Casimir bounds for a Heisenberg magnet on an infinite decorated chain of four sites per cell

Site i has spin sᵢ and spin vector Sᵢ (ħ = 1). H is the sum of h over all shifts of the site numbers by multiples of 4. Enclose the ground-state energy per cell, e₀, for
  (a) h = S₁·S₂ + 2S₁·S₃ + S₂·S₄ + 2S₂·S₅ + S₂·S₇ + S₃·S₆ + 2S₄·S₇, with all spins 1/2
  (b) h = S₁·S₂ + S₁·S₃ + S₂·S₄ + 3S₂·S₅ + S₂·S₇ + S₃·S₆ + 3S₄·S₇, with all spins 1/2
  (c) h = S₁·S₂ + 4S₁·S₃ + S₂·S₄ + 4S₂·S₅ + S₂·S₇ + S₃·S₆ + S₄·S₇, with spin 3/2 on sites 1 and 3; 1 on site 2; 2 on site 4

Bounds are rounded outwards (lower ones down, upper ones up). Percentages come from the rounded numbers as printed.

(a) Giving each term its own lowest eigenvalue, e₀ ≥ −15/2. Larger blocks can do better, and the addition of angular momenta solves some of them. Translates of a term count as the same term.

If the spins of two groups of sites add up to p ≥ q, the scalar product of their spin vectors is at least −q(p + 1). Allowing stars (a site with some of its neighbours), write h as the sum of the left sides in
  S₅·S₂ ≥ −(1/2)·(3/2) = −3/4
  S₆·(S₃ + S₅ + S₈ + S₉ + S₁₁) ≥ −(1/2)·(7/2) = −7/4
  2S₇·(S₄ + S₅) ≥ −2·(1/2)·2 = −2
The shared terms add up: 1 + 1 = 2 for S₂·S₅. So e₀ ≥ −9/2 = −4.5.

Over all pairs of a group with total spin S, Σ Sᵢ·Sⱼ = [S(S+1) − Σ sᵢ(sᵢ+1)]/2. Allowing fully connected groups, write h as the sum of the left sides in
  S₇·S₄ ≥ −3/4
  S₆·(S₃ + S₅ + S₈ + S₉) ≥ −(1/2)·3 = −3/2
  S₇·(S₄ + S₅) ≥ −(1/2)·2 = −1
  S₂·S₅ + S₂·S₇ + S₅·S₇ ≥ (3/4 − 3·(3/4))/2 = −3/4
Here 1 + 1 = 2 for S₄·S₇, S₂·S₅, S₁·S₃. So e₀ ≥ −4. Allowing bipartite blocks (two groups with every bond between them) gains nothing.

For an upper bound, take the state, repeated every four sites, with
  S₄ + S₅ (spin 1) and S₂ + S₇ (spin 1) coupled to spin 0, with scalar product −2
In a group of sites at its largest spin p, Sᵢ acts as sᵢ/p times the group's spin, and an inner bond gives sᵢsⱼ. A bond between separate factors of the state gives ⟨Sᵢᶻ⟩⟨Sⱼᶻ⟩. This gives ⟨h⟩ = 2·(−1/2) − 1/2 + 2·(−1/2) + 1/4 + 2·(−1/2) = −13/4 = −3.25.

Hence −4 ≤ e₀ ≤ −3.25, a gap of 23% of the trial energy's depth below the spectrum's mean (at 0). A ring of 12 sites gives −3.386 (uncertified).

(b) Term by term, e₀ ≥ −33/4.

Allowing stars, write h as the sum of the left sides in
  S₅·S₂ ≥ −3/4
  3S₇·S₄ ≥ −3·(1/2)·(3/2) = −9/4
  S₅·(S₂ + S₇) ≥ −1
  S₆·(S₃ + S₅ + S₈ + S₉ + S₁₁) ≥ −7/4
Here 1 + 1 + 1 = 3 for S₂·S₅. So e₀ ≥ −23/4 = −5.75.

Allowing fully connected groups, write h as the sum of the left sides in
  S₅·S₂ ≥ −3/4
  3S₇·S₄ ≥ −9/4
  S₆·(S₃ + S₅ + S₈ + S₉) ≥ −3/2
  S₂·S₅ + S₂·S₇ + S₅·S₇ ≥ −3/4
Here 1 + 1 + 1 = 3 for S₂·S₅. So e₀ ≥ −21/4 = −5.25. Allowing bipartite blocks gains nothing.

For an upper bound, take the state, repeated every four sites, with
  the singlets S₂·S₅ = S₄·S₇ = −3/4
This gives ⟨h⟩ = 3·(−3/4) + 3·(−3/4) = −9/2 = −4.5.

Hence −5.25 ≤ e₀ ≤ −4.5, a gap of 17% of the trial energy's depth below the spectrum's mean (at 0). A ring of 12 sites gives −4.601.

(c) Term by term, e₀ ≥ −40.

Allowing stars, write h as the sum of the left sides in
  3S₅·(S₂ + S₇) ≥ −3·(3/2)·(7/2) = −63/4
  S₆·(S₃ + S₅ + S₈ + S₉ + S₁₁) ≥ −1·9 = −9
  S₇·(S₄ + S₅) ≥ −(3/2)·(9/2) = −27/4
Here 3 + 1 = 4 for S₂·S₅, S₁·S₃. So e₀ ≥ −63/2 = −31.5.

Allowing fully connected groups, write h as the sum of the left sides in
  2S₅·(S₂ + S₇) ≥ −2·(3/2)·(7/2) = −21/2
  S₆·(S₃ + S₅ + S₈ + S₉) ≥ −1·(15/2) = −15/2
  S₇·(S₄ + S₅) ≥ −27/4
  S₂·S₅ + S₂·S₇ + S₅·S₇ ≥ (0 − 2 − 2·(15/4))/2 = −19/4
Here 2 + 1 + 1 = 4 for S₂·S₅, S₁·S₃. So e₀ ≥ −59/2 = −29.5. Allowing bipartite blocks gains nothing.

For an upper bound, take the state, repeated every four sites, with
  S₂ + S₇ (spin 5/2) and S₄ + S₅ (spin 7/2) coupled to spin 1 up, with scalar product −45/4 and ⟨S₂ᶻ⟩ = −1/2, ⟨S₄ᶻ⟩ = 9/7, ⟨S₅ᶻ⟩ = 27/28, ⟨S₇ᶻ⟩ = −3/4
The moments follow from a rule: if spins p and q are coupled to total spin S with Sᶻ = S, the first has the mean z component [S(S+1) + p(p+1) − q(q+1)]/(2S + 2). This gives ⟨h⟩ = (27/28)·(−1/2) + 4·(−81/28) − 18/7 + 4·(−27/14) + 3/2 + (−3/4)·(−1/2) − 27/7 = −681/28 ≤ −24.3214.

Hence −29.5 ≤ e₀ ≤ −24.3214, a gap of 21% of the trial energy's depth below the spectrum's mean (at 0).